From D towards DQG, one inequality at a time: H₃PPH₂⁺ with P1–P2 at 2.7 Å, (6e, 6o)

The model geometry is Cs, with these bond lengths in Å: P1–P2 2.21; P1–H1, P1–H2 1.42; P2–H3, P2–H5 1.40; P2–H4 1.41. Angles: H4–P2–P1 119°, H3–P2–P1 110°, H1–P1–P2 91°. Dihedrals: H4–P2–P1–H1 47°, H3–P2–P1–H1 −75°, H5–P2–P1–H1 169°. From there P1–P2 is set to 2.7 Å, the pieces moving rigidly. H is the Coulomb Hamiltonian of 6 electrons in the 6 natural orbitals of a ¹A′ CASSCF/cc-pVDZ solution, with 14 inner orbitals (11 a′, 3 a″) kept full. This finite model is defined by its integrals in double precision, and its lower bounds say nothing about the continuum.

Orbitals (Cs labels; main atomic weights):
1 (a′): σ(P2–H3, P2–H5); H3/H5 1s 39%, P2 3s 30%
2 (a″): σ(P2–H3, P2–H5); H3/H5 1s 49%, P2 3p 48%
3 (a′): σ(P1–P2); P2 3p 52%, P1 3p 32%
4 (a′): σ*(P1–P2); P1 3p 61%, P2 3p 17%
5 (a′): σ*(P2–H3, P2–H5); H3/H5 1s 52%, P2 3p 27%
6 (a″): σ*(P2–H3, P2–H5); H3/H5 1s 49%, P2 3p 47%

The determinant Φ with occupations |222000⟩ lies at −684.0956 hartree. E is H's lowest singlet eigenvalue, in millihartree (mEh) from there, and −E will be called the correlation energy. Starting from the D lower bound, how much does each short violated inequality of type Q or G buy?

Energy bounds are rounded outwards (lower ones down, upper ones up). The gaps and percentages that follow come from the printed numbers.

⟨H⟩ is linear in the one- and two-electron density matrices (the moments), so its minimum under conditions that every state obeys is a lower bound, here certified in interval arithmetic. The minimizing moments are called the optimum. With annihilators a, occupations n = a†a and their total N, ⟨B†B⟩ ≥ 0 for any linear combination B of monomials aa (D), a†a† (Q) or a†a (G). The moments are spin-invariant, and obey the sum rules ⟨X(N − 6)⟩ = ⟨XS_z⟩ = 0 for X = 1 or a†a.

Full CI (95 ¹A′ functions) gives a state Ψ with the leading weights |222000⟩ 0.954, |220200⟩ 0.023, |112011⟩ 0.0065, |202002⟩ 0.0038, |202020⟩ 0.0025, |022020⟩ 0.0025 and occupations 1.983, 1.976, 1.948, 0.051, 0.021, 0.020. Ψ proves E ≤ −49.92 and is numerically exact, so a lower bound's gap to that is its own slack. D gives E ≥ −1574.2, a gap of 3053% of the correlation energy, and DQG gives E ≥ −54.55 (9.3%, in 0.2 s). Each step below finds a few monomials that expose a violation in the last optimum, imposes the condition on all their combinations (a small block of its matrix), and minimizes again. Progress is given as a share of the way from D to DQG. Moments are uncertified, and those of the D optimum include the occupations 2.859, 2.967, 0.044, 0.006, 0.098, 0.025.

Step 1. The optimum violates G on orbitals 1, 2 [σ(P2–H3, P2–H5)]. Take B₁ = a†₁↑a₂↓ and B₂ = a†₂↑a₁↓.
rounded mean of | Ψ | D
B₁†B₁ = (1−n₁↑)n₂↓ = n₂↓ − n₁↑n₂↓ | 0.004 | 0.062
B₂†B₂ = n₁↓(1−n₂↑) = n₁↓ − n₁↓n₂↑ | 0.008 | 0.008
B₁†B₂ = a†₂↓a₁↑a†₂↑a₁↓ = −a†₂↑a†₂↓a₁↓a₁↑ | −0.005 | 2.842
In the last column the cross term's size exceeds the Cauchy–Schwarz limit √(0.062×0.008) = 0.022. For B = B₁ − B₂, ⟨B†B⟩ = 0.062 + 0.008 − 2×2.842 = −5.614, against 0.022 in Ψ. Then E ≥ −999.9, up by 574.3, and 38% of the way.

Step 2. The optimum violates G on orbitals 1 [σ(P2–H3, P2–H5)] and 3 [σ(P1–P2)]. For B = a†₁↑a₃↓, B†B = (1−n₁↑)n₃↓ = n₃↓ − n₁↑n₃↓ has the mean 0.008 in Ψ, but −0.990 in that optimum. Then E ≥ −954.8, up by 45.1, and 41% of the way.

Step 3. The optimum violates G on orbital 1 [σ(P2–H3, P2–H5)]. For B = a†₁↑a₁↓, B†B = (1−n₁↑)n₁↓ = n₁↓ − n₁↑n₁↓ has the mean 0.005 in Ψ, but −0.792 in that optimum. Then E ≥ −882.0, up by 72.8, and 46% of the way.

Step 4. The optimum violates Q on orbital 3 [σ(P1–P2)]. For B = a†₃↑a†₃↓, B†B = (1−n₃↑)(1−n₃↓) = 1 − n₃↑ − n₃↓ + n₃↑n₃↓ has the mean 0.024 in Ψ, but −0.869 in that optimum. Then E ≥ −814.3, up by 67.7, and 50% of the way.

Step 5. The optimum violates G on orbitals 1, 2 [σ(P2–H3, P2–H5)]. For B = a†₂↑a₁↑, B†B = n₁↑(1−n₂↑) = n₁↑ − n₁↑n₂↑ has the mean 0.012 in Ψ, but −0.417 in that optimum. Then E ≥ −791.2, up by 23.1, and 52% of the way.

Step 6. The optimum violates G on orbitals 1, 2 [σ(P2–H3, P2–H5)]. Take B₁ = a†₁↑a₂↑ and B₂ = a†₁↓a₂↓.
rounded mean of | Ψ | after step 5
B₁†B₁ = (1−n₁↑)n₂↑ = n₂↑ − n₁↑n₂↑ | 0.008 | −0.137
B₂†B₂ = (1−n₁↓)n₂↓ = n₂↓ − n₁↓n₂↓ | 0.008 | −0.137
B₁†B₂ = a†₂↑a₁↑a†₁↓a₂↓ = −a†₁↓a†₂↑a₂↓a₁↑ | 0.004 | −0.470
The last column's −0.137 for B₁ is already impossible, and the cross term makes it worse. For B = B₁ + B₂, ⟨B†B⟩ = −0.137 − 0.137 − 2×0.470 = −1.214, against 0.024 in Ψ. Then E ≥ −716.7, up by 74.5, and 56% of the way.

Step 7. The optimum violates G on orbitals 1 [σ(P2–H3, P2–H5)] and 3 [σ(P1–P2)]. Take B₁ = a†₃↓a₁↓ and B₂ = a†₁↑a₃↑.
rounded mean of | Ψ | after step 6
B₁†B₁ = n₁↓(1−n₃↓) = n₁↓ − n₁↓n₃↓ | 0.026 | 0.056
B₂†B₂ = (1−n₁↑)n₃↑ = n₃↑ − n₁↑n₃↑ | 0.008 | −0.087
B₁†B₂ = a†₁↓a₃↓a†₁↑a₃↑ = a†₁↑a†₁↓a₃↓a₃↑ | 0.002 | −0.701
The last column's −0.087 for B₂ is already impossible, and the cross term makes it worse. For B = B₁ + B₂, ⟨B†B⟩ = 0.056 − 0.087 − 2×0.701 = −1.433, against 0.038 in Ψ. Then E ≥ −686.7, up by 30.0, and 58% of the way.

Step 8. The optimum violates Q on orbitals 1, 2 [σ(P2–H3, P2–H5)]. For B = a†₁↑a†₂↓, B†B = (1−n₁↑)(1−n₂↓) = 1 − n₁↑ − n₂↓ + n₁↑n₂↓ has the mean 0.004 in Ψ, but −0.410 in that optimum. Then E ≥ −609.0, up by 77.7, and 64% of the way.

Step 9. The optimum violates G on orbitals 1, 2 [σ(P2–H3, P2–H5)] and 3 [σ(P1–P2)]. Take B₁ = a†₁↑a₂↓ and B₂ = a†₃↑a₂↓.
rounded mean of | Ψ | after step 8
B₁†B₁ = (1−n₁↑)n₂↓ = n₂↓ − n₁↑n₂↓ | 0.004 | 0.067
B₂†B₂ = n₂↓(1−n₃↑) = n₂↓ − n₂↓n₃↑ | 0.025 | 0.025
B₁†B₂ = −n₂↓a†₃↑a₁↑ | 0.001 | −0.826
In the last column the cross term's size exceeds the Cauchy–Schwarz limit √(0.067×0.025) = 0.041. For B = B₁ + B₂, ⟨B†B⟩ = 0.067 + 0.025 − 2×0.826 = −1.560, against 0.031 in Ψ. Then E ≥ −537.1, up by 71.9, and 68% of the way.

Step 10. The optimum violates Q on orbitals 2 [σ(P2–H3, P2–H5)] and 3 [σ(P1–P2)]. Take B₁ = a†₃↑a†₃↓ and B₂ = a†₂↑a†₂↓.
rounded mean of | Ψ | after step 9
B₁†B₁ = (1−n₃↑)(1−n₃↓) = 1 − n₃↑ − n₃↓ + n₃↑n₃↓ | 0.024 | 0.000
B₂†B₂ = (1−n₂↑)(1−n₂↓) = 1 − n₂↑ − n₂↓ + n₂↑n₂↓ | 0.007 | −0.103
B₁†B₂ = a₃↓a₃↑a†₂↑a†₂↓ = a†₂↑a†₂↓a₃↓a₃↑ | 0.002 | −0.510
The last column's −0.103 for B₂ is already impossible, and the cross term makes it worse. For B = B₁ + B₂, ⟨B†B⟩ = 0.000 − 0.103 − 2×0.510 = −1.123, against 0.035 in Ψ. Then E ≥ −515.2, up by 21.9, and 70% of the way.

Some later steps, taken in the same way:
step | type | the block's lowest eigenvalue | E ≥ | of the way | gap over −E
15 | G | −0.39 | −379.1 | 79% | 659%
20 | Q | −0.22 | −314.9 | 83% | 531%
30 | Q | −0.059 | −233.4 | 88% | 368%
40 | Q | −0.072 | −205.8 | 90% | 312%

At step 10, withdrawing the block of step 1, 2, 3, 4, 5, 6, 7, 8, 9 or 10 would cost 181.6, 20.4, under 0.1, under 0.1, 1.4, 10.4, 31.9, 156.4, 71.9 or 21.9 mEh. After step 40, the whole matrices still have an eigenvalue of −0.22 in Q and −0.73 in G.